Slowest relaxation of a stirred mixture of 4 species

N particles react by
2A ⇌ B + D, k = 1 forward, 4 back
2B ⇌ 2C, k = 1 forward, 1 back
B + C ⇌ 2C, k = 2 forward, 2 back
B + C ⇌ 2D, k = 2 forward, 2 back
B + D ⇌ C + D, k = 3 forward, 3 back
at rates k·nn′/N, or k·n(n − 1)/N for like reactants. Bound the master equation's least nonzero decay rate Δ, over all compositions, as N → ∞.

All bounds are rounded outwards (lower ones down, upper ones up). The percentage width comes from the printed bounds.

Write dp/dt = −Hp/N. Detailed balance holds at A:B:C:D = 2:1:1:1, so H is similar to a sum of positive terms hᵢⱼ, one for each pair of particles. Two particles: H = [[2,−4,0], [−2,7,−3], [0,−3,3]] on AA,BD,CD; H = [[2,0,−2,0], [0,4,−4,−4], [−2,−2,6,0], [0,−2,0,4]] on BB,BC,CC,DD; and H = 0 on any other pair. So a pair term has norm at most 9.465.

Upper bounds. The fractions obey a′ = −2a² + 8bd, b′ = a² − 2b² − 4bc − 7bd + 4c² + 3cd + 2d², c′ = 2b² + 3bd − 4c² − 3cd + 2d², d′ = a² + 4bc − 4bd − 4d². Near an equilibrium, linear observables are eigenfunctions up to an error of order 1/√N, so each nonzero eigenvalue x of the linearized dynamics is at least Δ. Its matrix is minus the Jacobian. For example, by composition A:B:C:D,
2:1:1:1 has [[8,−8,0,−8], [−4,15,−7,0], [0,−7,11,−4], [−4,0,−4,12]]/5, x(25x³ − 230x² + 652x − 576) = 0, so Δ ≤ 1.828.

Lower bounds. H² sums products of pair terms that coincide (≥ 0), share one particle (T) or are disjoint (R ≥ 0). If T + tR ≥ κH for n particles and some fixed t, averaging over the n-subsets of N particles gives T + tR(n − 3)/(N − 3) ≥ κH(N − 2)/(n − 2). For large N the left side is at most H², so Δ ≥ κ/(n − 2). For n = 3, κ is the least generalized eigenvalue away from the zero mode. On the classes of connected states on which H acts:
AAA,ABD,ACD: H = [[6,−4,0], [−6,7,−3], [0,−3,3]], T = [[24,−16,0], [−24,16,0], [0,0,0]], κ(κ − 4) = 0, κ = 0
AAB,AAC,BBD,BCD,CCD,DDD: H = [[2,0,−8,0,0,0], [0,2,0,−4,0,0], [−2,0,16,−3,−2,0], [0,−2,−6,14,−10,−12], [0,0,−2,−5,12,0], [0,0,0,−2,0,12]], T = [[8,0,−72,12,16,0], [0,0,24,−28,16,48], [−18,6,154,−54,−10,36], [6,−14,−108,180,−148,−216], [4,4,−10,−74,114,36], [0,4,12,−36,12,96]], 23κ⁵ − 636κ⁴ + 4932κ³ − 4360κ² − 48000κ + 10048 = 0, κ = −2.488
AAD,BBB,BBC,BCC,BDD,CCC,CDD: H = [[2,0,0,0,−8,0,0], [0,6,0,−2,0,0,0], [0,0,10,−4,−4,−6,0], [0,−6,−4,14,0,−12,−4], [−2,0,−4,0,18,0,−6], [0,0,−2,−4,0,18,0], [0,0,0,−4,−6,0,10]], T = [[8,0,32,0,−88,0,24], [0,24,0,−24,0,24,8], [8,0,72,−40,−80,−72,40], [0,−72,−40,176,32,−240,−64], [−22,0,−80,32,236,24,−108], [0,24,−24,−80,8,240,8], [6,24,40,−64,−108,24,92]], 41κ⁶ − 1706κ⁵ + 24600κ⁴ − 138296κ³ + 178128κ² + 743936κ − 1639424 = 0, κ = −2.279
ABB,ABC,ACC,ADD: H = [[2,0,−2,0], [0,4,−4,−4], [−2,−2,6,0], [0,−2,0,4]], T = [[0,0,0,0], [0,0,0,0], [0,0,0,0], [0,0,0,0]], κ³ = 0, κ = 0
That proves nothing.
For n = 4, t = 1, κ is the least generalized eigenvalue away from the zero mode. On the classes of connected states on which H acts:
the 12 states connected to AAAA: κ = −1.222
AAAB,AAAC,ABBD,ABCD,ACCD,ADDD: H = [[6,0,−8,0,0,0], [0,6,0,−4,0,0], [−6,0,16,−3,−2,0], [0,−6,−6,14,−10,−12], [0,0,−2,−5,12,0], [0,0,0,−2,0,12]], T + R = [[48,0,−104,12,16,0], [0,24,24,−44,16,48], [−78,18,186,−54,−10,36], [18,−66,−108,196,−148,−216], [12,12,−10,−74,114,36], [0,12,12,−36,12,96]], 23κ⁵ − 820κ⁴ + 10020κ³ − 48200κ² + 72096κ + 5632 = 0, κ = −0.07436
AAAD,ABBB,ABBC,ABCC,ABDD,ACCC,ACDD: H = [[6,0,0,0,−8,0,0], [0,6,0,−2,0,0,0], [0,0,10,−4,−4,−6,0], [0,−6,−4,14,0,−12,−4], [−6,0,−4,0,18,0,−6], [0,0,−2,−4,0,18,0], [0,0,0,−4,−6,0,10]], T + R = [[48,0,32,0,−120,0,24], [0,24,0,−24,0,24,8], [24,0,72,−40,−80,−72,40], [0,−72,−40,176,32,−240,−64], [−90,0,−80,32,268,24,−108], [0,24,−24,−80,8,240,8], [18,24,40,−64,−108,24,92]], 41κ⁶ − 1870κ⁵ + 30768κ⁴ − 218856κ³ + 611696κ² − 160000κ − 1199104 = 0, κ = −1.077
the 10 states connected to AABB: κ = 0.3554
That proves nothing.

Lower bounds on Δ as n grows. Knabe's version uses only the n-particle gap ε and the pair term's norm, and the other columns are κ/(n − 2):
n | largest matrix | gap ε of H ≥ | Knabe (ε − 9.465)/(n − 2) | t = 0 | t = 1 | t = 100 | seconds
3 | 7 | 1.239 | none | fails (≈ −2.5) | fails (≈ −2.5) | fails (≈ −2.5) | 0.02
4 | 12 | 2.759 | none | fails (≈ −1.4) | fails (≈ −0.61) | fails (≈ −0.54) | 0.02
5 | 18 | 4.687 | none | fails (≈ −0.67) | 0.0347 | 1.18 | 0.04
7 | 36 | 8.285 | none | 0.0570 | 0.670 | 1.67 | 0.07
10 | 82 | 14.35 | 0.610 | 0.351 | 1.17 | 1.808 | 0.1
15 | 224 | 24 | 1.11 | 0.549 | 1.48 | 1.8230 | 0.7

So 1.8230 ≤ Δ ≤ 1.828, a width of 0.27% of the upper bound. A worst state (uncertified) at n = 15, t = 100 has mean composition 40:19:22:19%, against 40:20:20:20% for the best equilibrium above.